Umbrella motion of the selenonium ion

Let x measure the pyramidal distortion at Se in the selenonium ion (SMILES [SeH3+]), as mass-weighted distance from planarity along a relaxed path, in units of 1.4 √u Å. In cm⁻¹, on the whole line,

H = −8.6 d²/dx² + V, V = −26680x² + 13400x⁴.

V was fitted to CCSD(T)/def2-TZVPP energies for |x| ≤ 1.1 (rms error 400 cm⁻¹); the rounded numbers define H. Bound the lowest even and odd levels, E₀ and E₁, and their difference δ. All claims are about this model, not about experiment.

Bounds, including derived ones and any figure marked "at most", are rounded outwards (lower ones down, upper ones up). Ratios and the percentage come from the printed numbers.

V has minima of −13280.3 at x = ±0.998, with harmonic quantum 1355. A tangent to V as a function of x² is an oscillator that lies under it:

V ≈ −13282.3 + 2.08x² + 13400(x² − 0.9956)².

Dropping the last term gives E₀ ≥ −13279, from −13282.3 + √(8.6·2.08). That falls short of the best upper bound below by 99.8% of the zero-point energy, 673.1. The tangent at x² = 0.9963 gives E₁ ≥ −13261, from −13301.0 + 3√(8.6·20.84).

Bazley and Fox keep part of what was dropped: R² ≥ RPR for any projector P. For that take

V = −26264 + 10840x² + 13400(x² − 1.4)².

Its oscillator has states |n⟩ at −26264 + 305.326(2n + 1), and R = x² − 1.4 has ⟨n|R|n⟩ = 0.01408(2n + 1) − 1.4 and ⟨n + 2|R|n⟩ = 0.01408√((n + 1)(n + 2)). The rest of V is 13400R². With P on the first N states of a given parity, only finitely many levels move. For N = 1, R|0⟩ = −1.386|0⟩ + 0.01992|2⟩, so the even block is

[−220, −370; −370, −24732],

with lowest eigenvalue at least −24738; the first unmoved even level is −23520. The smaller of the two bounds E₀, and is still below the tangent bound. Upper ends in the table are Ritz values in the same N + 1 states.

The width, and δ, are taken from the bounds on E₀ and E₁ before rounding.

N | E₀ | width of E₀ | δ | time
1 | [−24738, −1440] | 23000 | ≤ 23000 | 9 ms
9 | [−15086, −11873] | 3200 | ≤ 3000 | 20 ms
18 | [−12607.2366, −12607.2328] | 0.0038 | ≤ 0.0039 | 30 ms
27 | [−12607.23339, −12607.23338] | 2.4×10⁻⁸ | ≤ 2.2×10⁻⁸ | 40 ms
36 | [−12607.23339, −12607.23338] | 6.6×10⁻¹⁴ | ≤ 5.7×10⁻¹⁴ | 60 ms
45 | [−12607.23339, −12607.23338] | 1.1×10⁻¹⁹ | [4.7×10⁻¹⁹, 6.5×10⁻¹⁹] | 80 ms
54 | [−12607.23339, −12607.23338] | 1.3×10⁻²⁴ | [5.25029×10⁻¹⁹, 5.25032×10⁻¹⁹] | 100 ms

The two brackets separate at N = 45. At N = 18 the lower bound on E₀ is off by at most 0.0033 and the upper one by at most 0.00059. The last row also gives E₂ in [−11279.195, −11279.194] and E₃ in [−11279.195, −11279.194]. Since E₀ < V(0) = 0, the ground state of the selenonium ion dips at planarity; the higher eigenvalues of the last row's matrices show that exactly 24 levels lie below the barrier. The splitting is 1.5739×10⁻⁸ to 1.5741×10⁻⁸ Hz. The semiclassical estimate 1355·exp(−48.200)/√(eπ) = 5.41×10⁻¹⁹, with the barrier integral at the harmonic level, is 1.03 times δ.

With the same V and other masses, and R chosen afresh for each:

change | kinetic coefficient | N | E₀ | δ | lower end/5.25029×10⁻¹⁹
D for H throughout | 4.45 | 70 | [−12795.3, −12795.2] | [6.2017×10⁻²⁸, 6.2018×10⁻²⁸] | 1.18×10⁻⁹
T for H throughout | 3.06 | 90 | [−12877.8, −12877.7] | [1.7925×10⁻³⁴, 1.7926×10⁻³⁴] | 3.41×10⁻¹⁶

Gaps and ratios use the printed bounds unless stated. Intermediate decimals and uncertified values are each rounded from full precision. The final bounds are the row N = 54, and the worked block is the row N = 1.